A gap from dropping squares of the density: the π electrons of the molecule [SiH2]=CS with its C–S bond stretched to 3.25 Å

The molecule CH₄SSi (SMILES [SiH2]=CS), with its C–S bond stretched from 1.78 to 3.25 Å. Bond lengths in Å: Si–C 1.76. We keep 4 electrons in 3 atom-centred combinations of RHF/6-31G orbitals, and freeze the other 36. They are 1 = p(Si), 2 = p(C), 3 = p(S).
H = Σ h_pq E_pq + ½ Σ (pq|rs) (E_pq E_rs − δ_qr E_ps), where E_pq = a†_p↑ a_q↑ + a†_p↓ a_q↓. It is defined by these rounded integrals, in millihartree, with h_pq = h_qp and (pq|rs) = (qp|rs) = (rs|pq). Any others are small, and are set to zero.
h11 = −771, h22 = −1044, h33 = −1088, h12 = −91, h23 = −5
(11|11) = 378, (11|22) = 250, (11|33) = 112, (22|22) = 597, (22|33) = 157, (33|33) = 464
(12|12) = 4
(11|12) = −3, (22|12) = −9, (22|23) = −2, (33|12) = 1, (33|23) = −1

The aim is a proved window on the lowest singlet level, with a gap that comes from an operator below H whose levels can be written down. The exact low levels and their states were computed first, by diagonalization. No proof relies on them, but they were used to pose the problem, and help to choose where to start, which bounds to try or keep and when to stop. A ket such as |ud2⟩ is the normalized, spin-adapted configuration with those occupations n1, n2, …, where u and d are single electrons that raise and lower the running spin by ½ (Condon–Shortley phases, creators in orbital order). Numbers are shown rounded, so 0.00 need not be exactly zero, and bounds are rounded outwards. Any number whose inputs aren't all shown comes from unrounded values, and a list of the lowest or largest may stop within a tie.

Setting up
E₁ ≤ E₂ ≤ … are the levels of H on the 6 singlet configurations of 4 electrons.
Measure energies from ⟨ud2|H|ud2⟩ = h11 + h22 + 2h33 + (33|33) + (11|22) + 2(11|33) + 2(22|33) + (12|12) = −771 − 1044 − 2·1088 + 464 + 250 + 2·112 + 2·157 + 4 = −2735. The mean field of |ud2⟩, F_pq = h_pq + Σ_r n_r [(pq|rr) − ½(pr|rq)], has F11 = −110, F22 = −183.5, F33 = −355 and F12 = −95, with the rest at most 7 in size.
The lowest diagonal energies:
  |ud2⟩ at 0
  ⟨022|H|022⟩ = F22 − F11 + ½(11|11) + ½(22|22) − (11|22) − (12|12) = −183.5 + 110 + ½·378 + ½·597 − 250 − 4 = 160 (p(Si) → p(C))
  ⟨202|H|202⟩ = F11 − F22 + ½(11|11) + ½(22|22) − (11|22) − (12|12) = −110 + 183.5 + ½·378 + ½·597 − 250 − 4 = 307 (p(C) → p(Si))
  ⟨u2d|H|u2d⟩ = F22 − F33 + ½(22|22) − (22|33) − 1.5(12|12) = −183.5 + 355 + ½·597 − 157 − 1.5·4 = 307 (p(S) → p(C))
  |2ud⟩ at 316

A trial state for E₁
Let ψ be the normalized lowest state in a trial space of selected configurations, with the mean μ (an upper bound), the residual r = (H − μ)ψ and the variance σ² = |r|². Select |ud2⟩. Then μ = 0.0 and σ² = 36200. Adding a configuration f, with residual r and Δ = H_ff − μ, should lower μ by the second-order gain √(Δ²/4 + r²) − Δ/2 ≈ r²/Δ. Each addition cancels its share of σ², but brings new residuals.
Candidates to add:
  |202⟩: r = −130, Δ = 307, gain 48, share 47%
  |022⟩: r = −139, Δ = 160, gain 80, share 53%
Add both. Then μ = −110.3 and σ² = 52.3. If the first level is E and the second is at least β > μ, then ⟨(H − E)(H − β)⟩ ≥ 0 gives Temple's bound E ≥ μ − σ²/(β − μ), whose last term is the loss.

Dropping every square
For any occupations ν, put ρ_pp = n_p − ν_p and, for p < q, ρ_pq = E_pq + E_qp. With a and b running over these pairs, H = c + Σ u_a ρ_a + W, where W = ½ Σ (a|b) ρ_a ρ_b and u_pq = h_pq + Σ_r [ν_r (pq|rr) − ½(pr|rq)]. Any part of W with a positive definite matrix is a sum of squares and can be dropped, as in Onsager's argument.
Take ν from |ud2⟩, so that u_pq = F_pq + ½ Σ_r (ν_r − 1)(pr|rq):
  u33 = −355 + ½(464) = −123
  u11 = −110, u22 = −183.5, u12 = −95, u23 = −7.5
There W has the mean ½ Σ (pq|pq)⟨ρ_pq²⟩ = 8, so c = −8. The rounded matrix (a|b) is positive definite, by an exact check, once 0.5 is added to each (pq|pq) with p < q. As ρ_pq² ≤ 4, this shows that W ≥ −½·0.5·4·3 = −3. That leaves the one-electron operator 528.5 + Σ u_pq E_pq. Rotating the orbitals to diagonalize u turns its diagonal into −44.7, −248.9 and −122.9. The lowest fillings in this sector:
  022, one singlet: 528.5 − 2·248.9 − 2·122.93 = −215.2
  121, one singlet: −215.2 − 44.66 + 122.93 = −136.9
  220, one singlet: −215.18 − 2·44.66 + 2·122.926 = −58.65
So E₁ ≥ −216 and E₂ ≥ −137. With β = −137, which isn't above μ, there's no bound yet.

Keeping squares within bonds
To keep more, split the orbitals into pieces, and keep back from W some squares within single pieces. Borrow ½ε ρ_pq² for each pair across pieces, with ε the least whole number that makes the rest positive definite given Σ ρ_pp = 0. For such a pair u ρ_pq − ½ε ρ_pq² ≥ −(|u| + ε) m, where m can be n_p + n_q, 2 or 4 − n_p − n_q, and we take these for ν_p + ν_q below, at and above 2. What remains is a sum of independent pieces, whose levels add.
The pieces are (1,2) and orbital 3. With nothing kept, ε = 1 and level 2 is β = −147, with three electrons in (1,2) and one electron in orbital 3. Each round scans a grid of multiples for each square, and a grid of changes to all of them at once. Each row is the best of one scan.
Changing these multiples of squares, with any others as they were (a negative one is borrowed):
  55(ρ22 − ρ11)²: ε = 1, β = −92
  150(ρ11 + ρ22)²: ε = 1, β = −17.5
  40(ρ22 − ρ11)² and 50(ρ11 + ρ22)²: ε = 1, β = −57
Keep 150(ρ11 + ρ22)². Level 2 then has the second singlet of (1,2).
Changing these multiples of squares:
  55(ρ22 − ρ11)²: ε = 1, β = 58
  100(ρ11 + ρ22)²: ε = 1, β = −47
  40(ρ22 − ρ11)² and 200(ρ11 + ρ22)²: ε = 1, β = 93
Keep 40(ρ22 − ρ11)² and 200(ρ11 + ρ22)². Level 2 then has three electrons in (1,2) and one electron in orbital 3.
Changing these multiples of squares:
  55(ρ22 − ρ11)²: ε = 1, β = 108
  150(ρ11 + ρ22)²: ε = 1, β = 43
  50(ρ22 − ρ11)² and 250(ρ11 + ρ22)²: ε = 1, β = 153
Keep 50(ρ22 − ρ11)² and 250(ρ11 + ρ22)². Level 2 then has three electrons in (1,2) and one electron in orbital 3. Another round finds nothing worth keeping.
Keeping 50(ρ22 − ρ11)² + 250(ρ11 + ρ22)², an exact check allows ε = 1. The pairs across pieces take c to −17.5 and the u_pp to −109, −175 and −113.5. Each piece's levels, for 0, 1, 2, … electrons:
  (1,2): 1284; 341, 543; singlets −118, 180, 338 and triplet 0; 57, 259; 716
  orbital 3: 227; 113.5; 0
The lowest sums that can be a singlet:
  nothing excited: −17.5 − 118.45 + 0 = −135.95
  three electrons in (1,2) and one electron in orbital 3: −17.5 + 57.4 + 113.5 = 153.4
  the second singlet of (1,2): −17.5 + 180.2 + 0 = 162.7
So E₁ ≥ −136 and E₂ ≥ 153. With β = 153, E₁ ≥ −110.3474 − 52.34/263 = −110.547.
Keeping the Coulomb terms was also tried, and gives β = −50 in the best try (computed), so it isn't used. Treating the lowest few configurations exactly was also tried, and gives β = 188 in the best try (computed), but the simpler bounds above are kept.

Improving the trial state for E₁
Candidates to add:
  |2ud⟩ (p(S) → p(Si)): r = −0.264·8.5 = −2.24, Δ = 426, gain 0.012, share 10%
  |u2d⟩: r = 0.86·8 = 6.88, Δ = 417, gain 0.11, share 90%
Add |u2d⟩, the best one of these for the window. Then μ = −110.461 and σ² = 15.4. So E₁ ≥ −110.4608 − 15.4/263 = −110.520. Instead, |2ud⟩ gives μ = −110.359, σ² = 55.0, E₁ ≥ −110.568.

Result
So E₁ lies in [−110.52, −110.46], a window of 0.06. Diagonalization gives E₁ = −110.4990 and E₂ = 204 (computed).
Temple's loss with each β, for the states with σ² = 52.3 and 15.4:
  no squares kept, β = −137: no bound
  squares within bonds, β = 153: 0.20 and 0.058
  the exact E₂, β = 204: 0.17 and 0.049

A second case: the π electrons of the molecule [SiH2]=CS with its C–S bond stretched to 2.35 Å

The molecule CH₄SSi (SMILES [SiH2]=CS), with its C–S bond stretched from 1.78 to 2.35 Å. Bond lengths in Å: Si–C 1.76. We keep 4 electrons in 3 atom-centred combinations of RHF/6-31G orbitals, and freeze the other 36. They are 1 = p(Si), 2 = p(C), 3 = p(S).
Now H has these integrals:
h11 = −802, h22 = −1104, h33 = −1187, h12 = −92, h13 = −1, h23 = −29
(11|11) = 376, (11|22) = 251, (11|33) = 136, (22|22) = 597, (22|33) = 209, (33|33) = 468
(12|12) = 4, (23|23) = 1
(11|12) = −3, (22|12) = −10, (22|13) = 1, (22|23) = −4, (33|12) = 1, (33|23) = −2

The aim is a proved window on the lowest singlet level, with a gap that comes from an operator below H whose levels can be written down. Again the exact levels and states were used to pose the problem, and help to choose where to start, which bounds to try or keep and when to stop.

Setting up
E₁ ≤ E₂ ≤ … are the levels of H on the 6 singlet configurations of 4 electrons.
Measure energies from ⟨ud2|H|ud2⟩ = h11 + h22 + 2h33 + (33|33) + (11|22) + 2(11|33) + 2(22|33) + (12|12) − (23|23) = −802 − 1104 − 2·1187 + 468 + 251 + 2·136 + 2·209 + 4 − 1 = −2868. The mean field of |ud2⟩ has F11 = −93, F22 = −139.5, F33 = −374.5, F12 = −96.5 and F23 = −33.
The diagonal energies:
  |ud2⟩ at 0
  ⟨022|H|022⟩ = F22 − F11 + ½(11|11) + ½(22|22) − (11|22) − (12|12) = −139.5 + 93 + ½·376 + ½·597 − 251 − 4 = 185 (p(Si) → p(C))
  ⟨202|H|202⟩ = F11 − F22 + ½(11|11) + ½(22|22) − (11|22) − (12|12) = −93 + 139.5 + ½·376 + ½·597 − 251 − 4 = 278 (p(C) → p(Si))
  |u2d⟩ at 319, |2ud⟩ at 329, |220⟩ at 1025

A trial state for E₁
Select |ud2⟩. Then μ = 0.0 and σ² = 38500.
Candidates to add:
  |202⟩: r = −131.5, Δ = 278, gain 52, share 45%
  |u2d⟩: r = 35, Δ = 319, gain 3.8, share 3%
  |022⟩: r = −141, Δ = 185, gain 76, share 52%
Add |202⟩ and |022⟩, the best two of these for μ. Then μ = −110.8 and σ² = 1110.

Dropping every square
Take ν from |ud2⟩, so that u_pq = F_pq + ½ Σ_r (ν_r − 1)(pr|rq):
  u22 = −139.5 + ½(1) = −139
  u33 = −374.5 + ½(468) = −140.5
  u11 = −93, u12 = −96.5, u23 = −34
There W has the mean ½ Σ (pq|pq)⟨ρ_pq²⟩ = 2·4 + ½ = 8.5, so c = −8.5. The rounded matrix (a|b) is positive definite, by an exact check, once 0.5 is added to each (pq|pq) with p < q. As ρ_pq² ≤ 4, this shows that W ≥ −½·0.5·4·3 = −3. That leaves the one-electron operator 501.5 + Σ u_pq E_pq. Rotating the orbitals to diagonalize u turns its diagonal into −13.2, −135.3 and −224.0. The lowest fillings in this sector:
  022, one singlet: 501.5 − 2·135.3 − 2·224.0 = −217.1
  112, one singlet: −217.1 − 13.2 + 135.3 = −95.0
  121, one singlet: −217.1 − 13.2 + 224.0 = −6.3
So E₁ ≥ −218 and E₂ ≥ −95. With β = −95, E₁ ≥ −110.8 − 1110/15.8 = −182.

Keeping squares within bonds
The pieces are (1,2) and orbital 3. With nothing kept, ε = 1 and level 2 is β = −135, with three electrons in (1,2) and one electron in orbital 3.
Changing these multiples of squares:
  55(ρ22 − ρ11)²: ε = 1, β = −80
  100(ρ11 + ρ22)²: ε = 1, β = −44.5
  40(ρ22 − ρ11)² and 50(ρ11 + ρ22)²: ε = 1, β = −45
Keep 100(ρ11 + ρ22)². Level 2 then has the second singlet of (1,2).
Changing these multiples of squares:
  55(ρ22 − ρ11)²: ε = 1, β = 20
  150(ρ11 + ρ22)²: ε = 1, β = −44.5
  40(ρ22 − ρ11)² and 150(ρ11 + ρ22)²: ε = 1, β = 55
Keep 40(ρ22 − ρ11)² and 150(ρ11 + ρ22)². Level 2 then has three electrons in (1,2) and one electron in orbital 3.
Changing these multiples of squares:
  55(ρ22 − ρ11)²: ε = 1, β = 70
  100(ρ11 + ρ22)²: ε = 1, β = 5
  55(ρ22 − ρ11)² and 200(ρ11 + ρ22)²: ε = 1, β = 120
Keep 55(ρ22 − ρ11)² and 200(ρ11 + ρ22)². Level 2 then has three electrons in (1,2) and one electron in orbital 3. Another round finds nothing worth keeping.
Keeping 55(ρ22 − ρ11)² + 200(ρ11 + ρ22)², an exact check allows ε = 1. The pairs across pieces take c to −44.5 and the u_pp to −92, −104 and −104.5. Each piece's levels, for 0, 1, 2, … electrons:
  (1,2): 996; 256, 450; singlets −112, 219, 333 and triplet 0; 60, 254; 604
  orbital 3: 209; 104.5; 0
The lowest sums that can be a singlet:
  nothing excited: −44.5 − 112.3 + 0 = −156.8
  three electrons in (1,2) and one electron in orbital 3: −44.5 + 60.3 + 104.5 = 120.3
  the second singlet of (1,2): −44.5 + 219.2 + 0 = 174.7
So E₁ ≥ −157 and E₂ ≥ 120. With β = 120, E₁ ≥ −110.8 − 1110/231 = −115.7.
Keeping the Coulomb terms was also tried, and gives β = −34 in the best try (computed), so it isn't used. Treating the lowest few configurations exactly was also tried, and gives β = 130 in the best try (computed), but the simpler bounds above are kept.

Improving the trial state for E₁
Candidates to add:
  |2ud⟩ (p(S) → p(Si)): r = −0.2885·43.84 = −12.65, Δ = 440, gain 0.36, share 14%
  |u2d⟩ (p(S) → p(C)): r = 0.8654·35 + 0.41·1.4 = 30.9, Δ = 430, gain 2.2, share 86%
Add |u2d⟩, the best one of these for the window. Then μ = −113.03 and σ² = 400. So E₁ ≥ −113.028 − 400/233 = −114.75. Instead, |2ud⟩ gives μ = −111.186, σ² = 1147, E₁ ≥ −116.15.

Result
So E₁ lies in [−114.75, −113.02], a window of 1.73. Diagonalization gives E₁ = −113.995 and E₂ = 199 (computed).
Temple's loss with each β, for the states with σ² = 1110 and 400:
  no squares kept, β = −95: 70 and 22
  squares within bonds, β = 120: 4.8 and 1.7
  the exact E₂, β = 199: 3.6 and 1.3